Lehmann's bounds on two ¹Σg⁺ levels of two electrons on two charges 3/2 at R = 0.8 bohr

Two electrons move in the continuum around fixed point charges: X(1) and X(2) are a distance R apart, where R = 0.8. In atomic units Ĥ = h₁ + h₂ + 1/r₁₂, with h = −∇²/2 − (3/2)/r_X(1) − (3/2)/r_X(2). Energies omit the Coulomb energy among the centres, (9/4)/0.8 = 2.8125. The point group is D∞h, of whose rotations about the z axis only multiples of 45° are used to sort the states. In the sector ¹Σg⁺ (totally symmetric), the levels are E₀ ≤ E₁ ≤ …, with each multiplet counted once. Enclose the lowest few together.

Energy bounds are rounded outwards (lower ones and ρ down, upper ones up), and certified gaps are rounded up. The height above E₀ and its percentage come from the printed bounds.

The states of h below −0.23 are counted by the eigenvalues above 1 of its Birman–Schwinger kernel. Expanding that in 1300 Sturmians, with a bound on the rest, shows that eigenvalue number 31 is at most 0.914, so there are only 30: 6×σg + 4×σu + 4×πu + 2×πg + 2×δg + δu + φu. Gaussian orbitals |i⟩ approximate those, and 2×σu + 2×πu + δg + πg + 2×σg more, marked °, allow for correlation. Bounds on their residuals prove h ≥ Σ eᵢ|i⟩⟨i| − 0.23(1 − P), where P projects on all 42. These are the main ones used below, with their radius about the centre of charge and their e:

orbital | √⟨r²⟩ | e
1σg | 0.830 | −3.0653
2σg | 2.63 | −0.9187
3σg | 3.7 | −0.5099
4σg | 5.5 | −0.4358
5σg | 7.4 | −0.2855
6σg | 9.4 | −0.2535
7σg° | 2.6 | 0.0863

Without repulsion a configuration has its bare energy, the sum of its e. A state with an electron outside P is only known to lie above −3.0653 − 0.23 = −3.2953, a ceiling on every bound from these orbitals. Bazley's projection restores part of the repulsion: by Cauchy–Schwarz, 1/r₁₂ is at least the operator that is (Q r₁₂ Q)⁻¹ on a set Q of configurations and 0 elsewhere, so that replacement lowers every level.

Alone in Q, a configuration is lifted by 1/⟨r₁₂⟩, which is less than its true ⟨1/r₁₂⟩, while the others stay at their bare energies. The lowest few are:

sector | configuration | bare | ⟨r₁₂⟩ | bare + 1/⟨r₁₂⟩ | ⟨1/r₁₂⟩
¹Σg⁺ | (1σg)² | −3.0653 − 3.0653 = −6.1306 | 1.061 | −5.19 | 1.25
¹Σg⁺ | 1σg 2σg | −3.0653 − 0.9187 = −3.9840 | 2.547 | −3.59 | 0.546
¹Σg⁺ | 1σg 3σg | −3.0653 − 0.5099 = −3.5752 | 3.487 | −3.29 | 0.347
¹Σg⁺ | 1σg 4σg | −3.0653 − 0.4358 = −3.5011 | 5.218 | −3.31 | 0.267
¹Σg⁺ | 1σg 5σg | −3.0653 − 0.2855 = −3.3508 | 6.925 | −3.21 | 0.193
¹Σg⁺ | 1σg 6σg | −3.0653 − 0.2535 = −3.3188 | 8.895 | −3.21 | 0.159
¹Σg⁺ | 1σg 7σg° | −3.0653 + 0.0863 = −2.9790 | 1.991 | −2.48 | 0.896

That projection supplies a ρ ≤ Eₙ. Take the lowest n Ritz functions ψ of K correlated Gaussians, with upper bounds λ and residuals r = (Ĥ − λ)ψ. If their matrix of (Ĥ − x)(Ĥ − ρ) has k negative eigenvalues, then at least k levels lie between x and ρ, so Eₙ₋ₖ > x. That is Lehmann's bound. Even with half its kinetic energy, h is certified to stay above −4.7. So with T the electrons' kinetic energy and any s > 0, Ĥ + c ≥ (T + s)/2 for c = 9.4 + s/2. Dividing the product by Ĥ + c gives a weighted bound, in which (ρ + c)μ takes the place of ‖r‖² when x is near λ, for a certified μ ≥ 2⟨r|(T + s)⁻¹|r⟩. For comparison, "one by one" estimates the gap from applying that to single functions from the top down, each taking as its ρ the better of the result for the level above and Bazley's bound on it.

¹Σg⁺ has 8·9/2 (σg⊗σg) + 6·7/2 (σu⊗σu) + 6·7/2 (πu⊗πu) + 3·4/2 (πg⊗πg) + 3·4/2 (δg⊗δg) + 1·2/2 (δu⊗δu) + 1·2/2 (φu⊗φu) = 92 configurations. With Q made from the lowest orbitals:

orbitals | size of Q | E₀ ≥ | E₁ ≥ | E₂ ≥
1 | 1 | −5.1883 | −3.9840 | −3.5752
2 | 2 | −5.1776 | −3.9840 | −3.5752
4 | 3 | −5.1721 | −3.9840 | −3.5752
5 | 5 | −5.1522 | −3.5752 | −3.5658
7 | 10 | −5.1492 | −3.5648 | −3.5011
13 | 14 | −5.1471 | −3.5646 | −3.5011
17 | 30 | −5.1411 | −3.5594 | −3.3188
30 | 49 | −5.1383 | −3.5574 | ceiling
37 | 65 | −5.1246 | −3.5552 | ceiling
42 | 92 | −5.0437 | −3.5317 | ceiling

Take n = 2, ρ = −3.296, s = 2 and c = 10.4. In brackets is each Ritz value's gap to its weighted lower bound, with both rounded outwards:

K | λ₀ | λ₁ | seconds
8 | −4.978 (0.119) | −3.507 (0.823) | 0.4
16 | −4.988 (0.023) | −3.518 (0.086) | 0.8
32 | −4.9905 (0.0027) | −3.519 (0.018) | 1.6
64 | −4.99072 (0.00021) | −3.5199 (0.0016) | 4.5
128 | −4.990744 (0.000015) | −3.51992 (0.00011) | 13
256 | −4.9907457 (0.0000019) | −3.519923 (0.000015) | 50

At K = 256, the certified gaps compare with the estimates from the matrix's diagonal alone:

level | ‖r‖²/(ρ − λ) | unweighted gap | μ(ρ + c)/(ρ − λ) | weighted gap | one by one
E₀ | 0.0411/1.6947457 ≈ 0.024 | 0.025 | 4.14×10⁻⁷·7.104/1.6947457 ≈ 1.7×10⁻⁶ | 0.0000019 | 1.9×10⁻⁶
E₁ | 0.0460/0.223923 ≈ 0.21 | 0.21 | 4.50×10⁻⁷·7.104/0.223923 ≈ 1.4×10⁻⁵ | 0.000015 | 1.4×10⁻⁵

level | leading configurations (uncertified) | best enclosure | height above E₀
E₀ | (1σg)² 96% | [−4.9907476, −4.9907457] | —
E₁ | 1σg 2σg 80%, 1σg 4σg 17% | [−3.519938, −3.519923] | [1.4708077, 1.4708246] (±0.00057%)